Using the spin of an open shell in a 2-RDM bound: 9 electrons in 6 orbitals of OF at 1.95 Å

OF, with its nuclei 1.95 Å apart along z. We keep 9 electrons in 6 localized ROHF/cc-pVTZ orbitals of the doublet, and freeze the other 8. Filled in the mean field: 1 = σ(O–F), 2 = s(O), 3 = px(F), 4 = px(O). Half filled: 5 = py(O). Empty: 6 = σ*(O–F).

H = Σ h_pq E_pq + ½ Σ (pq|rs)(E_pq E_rs − δ_qr E_ps), where E_pq = a_p†a_q + b_p†b_q, and a and b annihilate up and down electrons. Our bounds are for this finite model, defined by these rounded integrals, with h_pq = h_qp, (pq|rs) = (qp|rs) = (rs|pq) and all others zero. All energies are in millihartree.
h11 = −4552, h22 = −5655, h33 = −4032, h44 = −5040, h55 = −5098, h66 = −4724, h12 = −172, h16 = −432, h26 = −158, h34 = 7
(11|11) = 603, (11|22) = 456, (11|33) = 598, (11|44) = 445, (11|55) = 450, (11|66) = 572, (22|22) = 818, (22|33) = 256, (22|44) = 789, (22|55) = 801, (22|66) = 595, (33|33) = 911, (33|44) = 259, (33|55) = 261, (33|66) = 505, (44|44) = 825, (44|55) = 755, (44|66) = 571, (55|55) = 855, (55|66) = 579, (66|66) = 618
(12|12) = 52, (13|13) = 28, (14|14) = 15, (15|15) = 15, (16|16) = 253, (24|24) = 160, (25|25) = 163, (26|26) = 98, (36|36) = 20, (45|45) = 42, (46|46) = 27, (56|56) = 28
(11|12) = 29, (11|16) = −84, (11|26) = 49, (11|34) = −2, (22|12) = −11, (22|16) = 233, (22|26) = −22, (22|34) = −5, (33|12) = 14, (33|16) = −260, (33|26) = 44, (33|34) = −4, (44|12) = 7, (44|16) = 214, (44|26) = 5, (44|34) = −5, (55|12) = 7, (55|16) = 218, (55|26) = 6, (55|34) = −5, (66|12) = 17, (66|16) = 29, (66|26) = 30, (66|34) = −4
(12|16) = 5, (12|26) = 70, (12|34) = 2, (13|14) = 2, (13|23) = −1, (13|24) = 5, (13|36) = −23, (13|46) = 1, (14|24) = 7, (14|36) = −1, (14|46) = 20, (15|25) = 7, (15|56) = 20, (16|26) = −12, (23|24) = −2, (23|36) = 1, (24|46) = 10, (25|56) = 11, (26|34) = 2, (35|45) = −1, (36|46) = −1

How cheaply can we narrow the window on the energy E of the lowest doublet, and how much comes from its spin alone? The variational 2-RDM (two-electron reduced density matrix) lower bound, or bootstrap, is a semidefinite program. Its unknowns are the one- and two-body moments (expectation values), and it minimizes ⟨H⟩ under conditions that the true state meets. The moments that it finds, the minimizer, need not be those of any state. They can be taken real, and averaged over spin rotations and the changes of orbitals' signs that leave H unchanged. For an open shell, averaging over rotations makes the program smaller but the bound weaker. We start with the sum rules ⟨N⟩ = 9, ⟨E_pq N⟩ = 9⟨E_pq⟩ and ⟨S²⟩ = ¾, and with ⟨O†O⟩ ≥ 0 for every O that removes two electrons (the P condition), adds two (Q) or moves one (G). Our plan from the start is to take the state with Sz = S in place of the average over rotations. In the first step we compare that with some cheap conditions, and then we set a target for the gap. At each later step we try further conditions, going on to larger ones, up to a limit, if none gains much. We shortlist them by their results, and from that list keep the cheapest that meets the target, or else the cheapest that gains at least nine tenths as much as the best.

For orbital 1, say, α1 = a1†a1, β1 = b1†b1, α1′ = 1 − α1, n1 = E11, m1 = 2 − n1, q1 = n1 − 1, S1 is its spin, and s1 projects on single occupation. A configuration lists the number of electrons in each orbital. The upper bound comes from a trial state, here the lowest doublet eigenvector, at −25611.509. Its main configurations, with their weights rounded down, are 222210 75.5%, 022212 15.7%, 122211 7.7%, 112212 0.54%, 221112 0.16%, 202212 0.09%. Numbers are computed in floating point unless they are called proved. Proved bounds are rounded outwards. Unproved energies and gains can be off by 1 in their last digit, as we round them so that they add up. Working uses the printed numbers, an expectation value given without working uses the unrounded moments, and a 0 may be a small number rounded.

Step 1. P, Q and G give −25619.004, which leaves a gap of 7.495. We show a few of the moments, rounded, in units of 10⁻⁴. We mostly pick ones that differ a lot from the trial state's, or that a test below depends on.
moment | meaning | trial state | minimizer
m1 | holes in σ(O–F) | 3987 | 3674
m4 | holes in px(O) | 26 | 1093
s5 | py(O) singly occupied | 10000 | 9302
S1·S5 | spin correlation of σ(O–F) and py(O) | −582 | −681
S1·S6 | spin correlation of σ(O–F) and σ*(O–F) | 77 | −98
E61 | an electron from σ(O–F) to σ*(O–F) | 737 | 795
E65² | a pair from py(O) to σ*(O–F) | 0 | −700
Against the trial state, the minimizer changes the terms of H that move no electrons by +15.94. Among the others, it saves most on moving an electron from σ(O–F) to σ*(O–F) (−22.32).

In this step we search separately for inequalities that involve the total spin, and reserve up to two numbered tests for them, even if other kinds of test promise more. To find the other numbered tests, we scan thousands of simple inequalities and equations at the minimizer, and pick a few that it breaks, favouring short ones with a large estimated gain.

(1) While σ(O–F) holds one electron, the other orbitals have spin 0 or 1, to make ½ in all. Then S1·S = ½(S² + S1² − (S − S1)²) is ¾ or −¼. So S1·S ≥ −¼ s1.
⟨S1·S⟩ = ⟨¾ s1 + S1·S2 + S1·S3 + S1·S4 + S1·S5 + S1·S6⟩ = ¾(391) + (−39) + (−10) + (−87) + (−681) + (−98) ≈ −622
⟨¼ s1 + S1·S⟩ = ¼(391) + (−622) ≈ −524, which is impossible. The trial state gives 290. Mixing in 524/814 ≈ 64% of the trial state would repair it, so alone it can close at most that much of the gap.

Erdahl's T2 condition is ⟨O†O + OO†⟩ ≥ 0 for any sum O of products of a creator followed by two annihilators. The three-body terms cancel.
(2) This tests the amplitude for moving an electron from σ(O–F) to σ*(O–F) with the T2 operators u = b1†a1a6, v = b5†a1a5 and w = b4†a1a4, writing (u,v) for ⟨u†v + vu†⟩.
(u,u) = ⟨α1β1′α6 + α1′β1α6′⟩ = ⟨α1′ − α1′β1′ − α1′α6 + β1′α6⟩ = 1837 − 1642 − 1837 + 1771 = 129
(v,v) = ⟨α1α5β5′ + α1′α5′β5⟩ = ⟨α5 − α1′α5 + α1′β5 − α5β5⟩ = 5332 − 1192 + 739 − 681 = 4198
(w,w) = ⟨α1α4β4′ + α1′α4′β4⟩ = ⟨β4′ + α1′α4′ − α1′β4′ − α4′β4′⟩ = 547 + 43 − 101 − 32 = 457
(u,v) = ⟨−a6†b5†b1a5⟩ = 1440
(u,w) = ⟨−a6†b4†b1a4⟩ = 101
(v,w) = ⟨−a4†b5†b4a5⟩ = 54
For O = 7u − 2v − w, (O,O) = 49(129) + 4(4198) + 457 − 28(1440) − 14(101) + 4(54) = −17948, which is impossible. The trial state gives 4040.

(3) The spin of py(O) can couple to σ(O–F) only while that holds one electron, and S1·S5 is −¾ in a singlet and ¼ in a triplet. So S1·S5 ≥ −¾ s1.
⟨¾ s1 + S1·S5⟩ = ¾(391) + (−681) ≈ −388, which is impossible. The trial state gives 44.

T1 is like T2, but for products of three annihilators. T2′ extends T2 by letting each of its two squares add its own single annihilators, on any of the same orbitals, to O. Braces limit O to some orbitals. Three sets in braces give the orbitals for each of O's three factors. We can ask that a few orbitals have a positive reduced density matrix, with only the electron numbers and spins that the other orbitals can complete. Its higher moments are new unknowns, shared with any other condition on those orbitals.
A condition's cost is its number of Lagrange multipliers: one for an equation or inequality, and r(r + 1)/2 for each spin block with r rows, which makes 2034 for P, Q and G. Its least eigenvalue is that of its matrix at the current minimizer, in the moments' units, with a row for each distinct product of operators. Its gain is the rise in the bound when we add it and solve again. A density matrix has a row for each allowed state. Higher moments are chosen to make the least eigenvalue as large as possible, even where kept conditions share them.
Instead of averaging over rotations, we can take the member |ψ⟩ of the multiplet with Sz = S. Its up and down moments are then separate unknowns, the sum rules say that N↑ − 5, N↓ − 4 and S₊ = Σ a_p†b_p annihilate it, and each block has one change in Sz instead of one spin.
To search for good orbitals for a type of condition, we estimate the gains of many choices, solve with up to three of the most promising, and list the best. Other candidates may just take the orbitals of a numbered test. In all we solve with 13 conditions, and list 10.
condition | cost | least eigenvalue | gain
(3) alone | 1 | – | 0.666
(1) alone | 1 | – | 1.007
(2) with any coefficients | 6 | −337 | 3.221
(1) for every choice of orbitals | 6 | – | 1.007
density matrix of {1,5} | 14 | −65 | 0.992
T2′ on {1,6}†{5}{1,6} | 115 | −364 | 1.610
T1 on {1,6}{5,6}{1,2,5} | 130 | −251 | 0.693
T1 on {1,2,5,6} | 220 | −256 | 0.711
T2 on {1,5,6}†{1}{1,2,5,6} | 276 | −349 | 2.650
P, Q and G for Sz = S | 5772 | – | 7.045
Taking Sz = S gains most in this table, but we put a low cap on the others' cost. Adding all of T1 instead would gain 1.062 at a cost of 2695. As planned, we take Sz = S from now on, and the gap falls to 0.450. We set a target of 0.03.

Step 2. The unit is now 10⁻⁵.
moment | meaning | trial state | minimizer
s5 | py(O) singly occupied | 100000 | 99139
q5n6 | excess electrons in py(O) times electrons in σ*(O–F) | 0 | 924
α4 − β4 | spin density of px(O) | 75 | 449
α5 − β5 | spin density of py(O) | 91074 | 90313
E64² | a pair from px(O) to σ*(O–F) | −3671 | −8587

(4) In a doublet, the spins of s(O) and px(F) are correlated equally along every axis, since S2·S3 − 3 S2z S3z has spin 2, which can't couple ½ to ½.
⟨S2·S3 − 3 S2z S3z⟩ = ⟨−½ α2′α3′ + ½ β2′α3′ + ½ α2′β3′ − a2†b3†b2a3 − ½ β2′β3′⟩ = −½(0) + ½(1) + ½(47) − 4 − ½(64) = −12, which is impossible.

(5) X = β1′ + α5 − β6 takes integer values, so X(X − 1) ≥ 0.
⟨½X(X − 1)⟩ = ⟨β6 + β1′α5 − β1′β6 − α5β6⟩ = 16724 + 15948 − 16050 − 16694 = −72, which is impossible. The trial state gives 13.

Spin-resolved P, Q and G count only the part of O|ψ⟩ whose spin equals its Sz = M ≥ 0. With O′ = [S₊, O] and O″ = [S₊, O′], its squared norm is ⟨O†O⟩ − ⟨O′†O′⟩/(2M + 2) + ⟨O″†O″⟩/(2(2M + 2)(2M + 3)). The quadrupole sum rules say that all two-body operators of spin 2 have zero expectation in a doublet.
We solve with 13 conditions, and list 10.
condition | cost | least eigenvalue | gain
(5) for every choice of orbitals | 60 | – | 0.007
T1 on {1,2,3} | 92 | 75652 | 0.000
density matrix of {4,5,6} | 100 | – | 0.128
density matrix of {1,5,6} | 100 | – | 0.019
T2 on {4}†{3}{1,4,6} | 102 | −63 | 0.008
quadrupole sum rules | 120 | – | 0.099
density matrices of {1,3,4}, {3,4,6} and {4,5,6} | 300 | – | 0.166
spin-resolved Q | 786 | 0 | 0.000
spin-resolved P | 786 | 202 | 0.000
spin-resolved G | 3294 | −109 | 0.097
We keep the density matrices of {1,3,4}, {3,4,6} and {4,5,6}, and the gap falls to 0.284.

Step 3. The unit is now 10⁻⁴.
moment | meaning | trial state | minimizer
q5 | excess electrons in py(O) | 0 | 52
s5 | py(O) singly occupied | 10000 | 9948
α3 − β3 | spin density of px(F) | −5 | 16
α5 − β5 | spin density of py(O) | 9107 | 9059
E61 | an electron from σ(O–F) to σ*(O–F) | 737 | 729

(6) In a doublet, the spins of σ(O–F) and σ*(O–F) are correlated equally along every axis, since 3 S1z S6z − S1·S6 has spin 2, which can't couple ½ to ½.
⟨3 S1z S6z − S1·S6⟩ = ⟨−½ α1′α6 + ½ β1′α6 + ½ α1′β6 + a1†b6†b1a6 − ½ β1′β6⟩ = −½(1927) + ½(2032) + ½(1599) + (−52) − ½(1606) = −3, which is impossible.

The Brillouin conditions are ⟨[H, E_pq]⟩ = 0, which holds in any eigenstate.
We solve with 12 conditions, and list 10.
condition | cost | least eigenvalue | gain
Brillouin conditions | 15 | – | 0.001
T1 on {1,2,3} | 92 | 7565 | 0.000
density matrix of {4,5,6} | 100 | – | 0.000
T2 on {2}†{3}{1,2,6} | 102 | −2.1 | 0.023
T2 on {1,2} | 116 | 1.3 | 0.000
quadrupole sum rules | 120 | – | 0.066
density matrices of {1,2,3}, {1,2,5} and {2,5,6} | 300 | – | 0.178
spin-resolved P | 786 | 14 | 0.000
spin-resolved Q | 786 | 0 | 0.000
spin-resolved G | 3294 | −4.7 | 0.073
The last addition has cut the gain of the density matrix of {4,5,6} from 0.128 to 0.000. We keep the density matrices of {1,2,3}, {1,2,5} and {2,5,6}, and the gap falls to 0.106.

Step 4. The unit is now 10⁻⁵.
moment | meaning | trial state | minimizer
s5 | py(O) singly occupied | 100000 | 99500
m4q5 | holes in px(O) times excess electrons in py(O) | 0 | 474
α4 − β4 | spin density of px(O) | 75 | 290
α5 − β5 | spin density of py(O) | 91074 | 90687
E61 | an electron from σ(O–F) to σ*(O–F) | 7370 | 7355
Against the trial state, the minimizer changes the terms of H that move no electrons by +0.842. Among the others, it saves most on moving an electron from σ(O–F) to σ*(O–F) (−1.126), then a pair from px(O) to σ*(O–F) (−0.472).

(7) In a doublet, the spins of s(O) and py(O) are correlated equally along every axis, since 3 S2z S5z − S2·S5 has spin 2, which can't couple ½ to ½.
⟨3 S2z S5z − S2·S5⟩ = ⟨−½ α2′α5 + ½ β2′α5 + ½ α2′β5 + a2†b5†b2a5 − ½ β2′β5⟩ = −½(303) + ½(446) + ½(5) + (−52) − ½(60) = −8, which is impossible.

(8) X = α5 + β5 − α1′ − β3′ − β4′ takes integer values, so X(X − 1) ≥ 0.
⟨½X(X − 1)⟩ = ⟨α1′ + β3′ + β4′ + α1′β3′ + α1′β4′ − α1′α5 − α1′β5 + β3′β4′ − β3′α5 − β3′β5 − β4′α5 − β4′β5 + α5β5⟩ = 19357 + 211 + 505 + 23 + 111 − 19357 − 121 + 18 − 204 − 173 − 495 − 391 + 499 = −17, which is impossible. The trial state gives 13. So alone it can close at most 17/30 ≈ 57% of the gap.

We solve with 15 conditions, and list 11.
condition | cost | least eigenvalue | gain
(8) alone | 1 | – | 0.000
Brillouin conditions | 15 | – | 0.001
T1 on {1,2,3} | 92 | 75676 | 0.000
T2 on {1,2} | 116 | 15 | 0.000
quadrupole sum rules | 120 | – | 0.042
T2 on {5}†{1,3}{4,6} | 176 | −48 | 0.011
T2′ on {1,2} | 216 | 1.1 | 0.000
density matrices of {1,2,6}, {1,5,6} and {3,4,5} | 300 | – | 0.020
spin-resolved P | 786 | 109 | 0.000
spin-resolved Q | 786 | 0 | 0.000
spin-resolved G | 3294 | −58 | 0.042
We keep the quadrupole sum rules, and the gap falls to 0.064.

Step 5.
moment | meaning | trial state | minimizer
q5 | excess electrons in py(O) | 0 | 277
s5 | py(O) singly occupied | 100000 | 99723
α4 − β4 | spin density of px(O) | 75 | 167
α5 − β5 | spin density of py(O) | 91074 | 90840
E61 | an electron from σ(O–F) to σ*(O–F) | 7370 | 7355

We solve with 19 conditions, and list 12.
condition | cost | least eigenvalue | gain
T1 on {1,2,3} | 92 | 75692 | 0.000
density matrix of {1,2,6} | 100 | – | 0.007
T2 on {1,2} | 116 | 13 | 0.000
T2′ on {1,2} | 216 | 0.41 | 0.000
density matrices of {1,2,4}, {1,2,6} and {1,5,6} | 300 | – | 0.010
density matrices of {1,2,4}, {1,2,6}, {1,3,5} and {1,5,6} | 400 | – | 0.010
T1 on {1,2,3,4} | 620 | 75475 | 0.000
spin-resolved Q | 786 | 0 | 0.000
spin-resolved P | 786 | 76 | 0.000
T2 on {1,2,6}†{3}{1,2,6} | 846 | −22 | 0.011
T2 on {1,4,6}†{3}{1,2,4,6} | 1488 | −48 | 0.051
spin-resolved G | 3294 | −3.2 | 0.009
We keep T2 on {1,4,6}†{3}{1,2,4,6}, and the gap falls to 0.013.

That meets the target. All three spin-resolved conditions and the quadrupole sum rules, in place of our additions, would leave 0.327. Leaving out each addition in turn would lose 0.013, 0.147, 0.022 and 0.051. So the density matrices of {1,3,4}, {3,4,6} and {4,5,6}, the costliest that the target can spare, could now be dropped, which would save 300 and leave a gap of 0.026. For comparison, P, Q and G for Sz = S would leave 0.434 with all of T1 at a cost of 8610, or 0.000 with all of T2′ at a cost of 109632.

For the conditions that we kept, the Lagrange multipliers write H as a constant plus terms with nonnegative expectation values (a sum-of-squares certificate, too long to print). Rounding them and the trial state, checking in exact arithmetic and rounding the result outwards proves −25611.522 ≤ E ≤ −25611.508.
Evaluating the certificate in the trial state shows where the remaining gap is, rounded so as to add up: 0.011 in G, 0.001 in the density matrices of {1,3,4}, {3,4,6} and {4,5,6} and 0.001 in T2 on {1,4,6}†{3}{1,2,4,6}. The other conditions have under 0.001 each.